Temple's bound for He₂H₂⁵⁺ as a piece of the square lattice

Nuclei 1–4, of charges 1, 2, 2, 1, are fixed in the xy plane at (0,0), (1,0), (1,1) and (2,1), in units of 2. An electron in ℝ³, at distances r₁, …, r₄ from them, has H = −½Δ − 1/r₁ − 2/r₂ − 2/r₃ − 1/r₄ in atomic units. We enclose its ground energy E from a trial function's mean ⟨H⟩ and variance σ².

Bounds are rounded outwards (lower ones down, upper ones up), and gaps come from the printed numbers. Each basis's ⟨H⟩ and Eckart's numerator are rounded up, and ρ and Eckart's denominator down.

The point group C₂h makes the sites within {1,4} and {2,3} equivalent. The distances, which the sums use unrounded, are
site | to 1 | to 2 | to 3 | to 4 | others' charge/distance, summed | ⟨H⟩ in its 1s orbital
1 | 0 | 2 | 2.83 | 4.47 | 1.93 | −2.37
2 | 2 | 0 | 2 | 2.83 | 1.85 | −3.85

The ground state has no node, so the group leaves it unchanged, and all trial functions below are invariant too. If ρ is at most the next level of that symmetry, then ⟨(H−E)(H−ρ)⟩ ≥ 0, so E ≥ ⟨H⟩ − σ²/(ρ − ⟨H⟩) once ⟨H⟩ < ρ. Birman–Schwinger with N Sturmian shells on each of the 4 sites and a bounded tail certifies these floors under the first three such levels:
N | lowest | second | third | time
2 | −5.61 | −3.60 | −3.06 | 10 ms
4 | −4.33 | −2.52 | −2.16 | 20 ms
6 | −4.15 | −2.33 | −2.00 | 30 ms
8 | −4.10 | −2.29 | −1.97 | 80 ms
12 | −4.08 | −2.27 | −1.95 | 0.6 s
15 | −4.065 | −2.262 | −1.945 | 3.2 s
So take ρ = −2.27.

As a first trial function u, add up
e^(−0.3rᵢ²) + 10e^(−1.5rᵢ²) + 8e^(−10rᵢ²) for i = 2,3.
With T = −½Δ and V = T − H, normalized u has ⟨T⟩ = 1.89, ⟨V⟩ = 5.86, ‖Tu‖² = 13.39, 2⟨Tu,Vu⟩ = 41.60 and ⟨V²⟩ = 48.03. So ⟨H⟩ is in [−3.97, −3.96] and σ² = ‖Hu‖² − ⟨H⟩² ≈ 13.39 − 41.60 + 48.03 − 15.76, from unrounded integrals, is at most 4.07, which gives E ≥ −3.97 − 4.07/1.69 ≥ −6.38.

Now give each site Gaussians with exponents 0.08×2.5ʲ, j = 0–31 for s, 1–10 for p, 1–6 for d and 2–4 for f, and keep their combinations of that symmetry; the interval integrals take 2.7 s. Temple uses the Ritz vector, and Lehmann's bound is Temple's maximized over the basis, which grows in j or in angular momentum, whichever gives the smaller σ². The split is the percentage of σ² within 0.06 of a site, from 0.06 to 0.6, and beyond 0.6 (uncertified).
basis | size | ⟨H⟩ | σ² ≤ | split | Temple | Lehmann | its gap/(−E)
s, j≤3 | 8 | −3.813 | 3.72 | 35/54/11 | −6.23 | −4.90 | 27%
s, j≤6 | 14 | −4.007 | 2.97 | 83/14/3 | −5.72 | −4.66 | 16%
s, j≤10 | 22 | −4.013 | 0.695 | 83/4/13 | −4.42 | −4.30 | 7.1%
s, j≤15 | 32 | −4.0140 | 0.174 | 36/11/53 | −4.114 | −4.109 | 2.3%
sp, j≤15 | 72 | −4.0546 | 0.0720 | 81/4/15 | −4.095 | −4.086 | 0.77%
sp, j≤20 | 82 | −4.05467 | 0.0202 | 33/12/55 | −4.0660 | −4.0636 | 0.22%
spd, j≤20 | 118 | −4.05647 | 0.00745 | 83/4/13 | −4.0607 | −4.0602 | 0.092%
spd, j≤25 | 128 | −4.056475 | 0.00202 | 36/14/50 | −4.05761 | −4.05735 | 0.022%
spdf, j≤25 | 152 | −4.056559 | 0.000855 | 74/7/19 | −4.05704 | −4.05698 | 0.010%
spdf, j≤31 | 164 | −4.056559 | 0.000301 | 27/20/53 | −4.05673 | −4.05667 | 0.0027%
In the last row Temple's bound is 0.000301/1.79 ≈ 0.00017 under ⟨H⟩, and beats the Sturmian floor −4.065.

Raising the top exponent from 20 to 763 divides σ² by 4.3 and lifts Temple's bound by 1.3, while the unrounded ⟨H⟩ moves by 0.006. A missing cusp costs variance in proportion to (charge × ψ)² at the site. The best ψ has |ψ| = 0.048 at {1,4} and |ψ| = 1.1 at {2,3}, which, counting every site, predicts shares of <1% and 100%; within 0.06 of the sites, the row s, j≤10 has <1% and 100%. In the row s, j≤6, Lehmann's vector cuts Temple's error, measured from −4.056559, 2.8-fold although only 48% of it is the wanted state; 43% is the last row's second Ritz state, at −2.26.

Leaving out some of the 164 functions moves the two unrounded bounds as follows:
left out | ⟨H⟩ rises by | Lehmann falls by
j>10 | 2.8×10⁻⁵ | 0.11
exponents up to 0.2 | 3.0×10⁻⁵ | 2.7×10⁻⁵
p | 0.0099 | 0.011
d | 0.0015 | 0.0032
f | 8.4×10⁻⁵ | 0.00037
those on {1,4} | 0.00062 | 0.00055
those on {2,3} | 0.52 | 0.25

With ρ = −3.6 from N = 2, Temple's last gap would be 0.00066 in place of 0.00017. Ignoring symmetry, ρ couldn't exceed the first excited level, about −3.637 (uncertified), which would widen the gap at least 4.2-fold. Lehmann's method with two levels under ρ = −1.95 gives E ≥ −4.05665. Its floor for the second level of this symmetry, with the second Ritz value, puts that level in [−2.25670, −2.25618], which is [1.79985, 1.80047] above E. By Eckart's inequality, at most (⟨H⟩ − E)/(ρ − E) ≤ 9.1×10⁻⁵/1.78 ≤ 5.2×10⁻⁵ of the last Ritz vector's squared norm lies outside the true state. Altogether −4.05665 ≤ E ≤ −4.056559.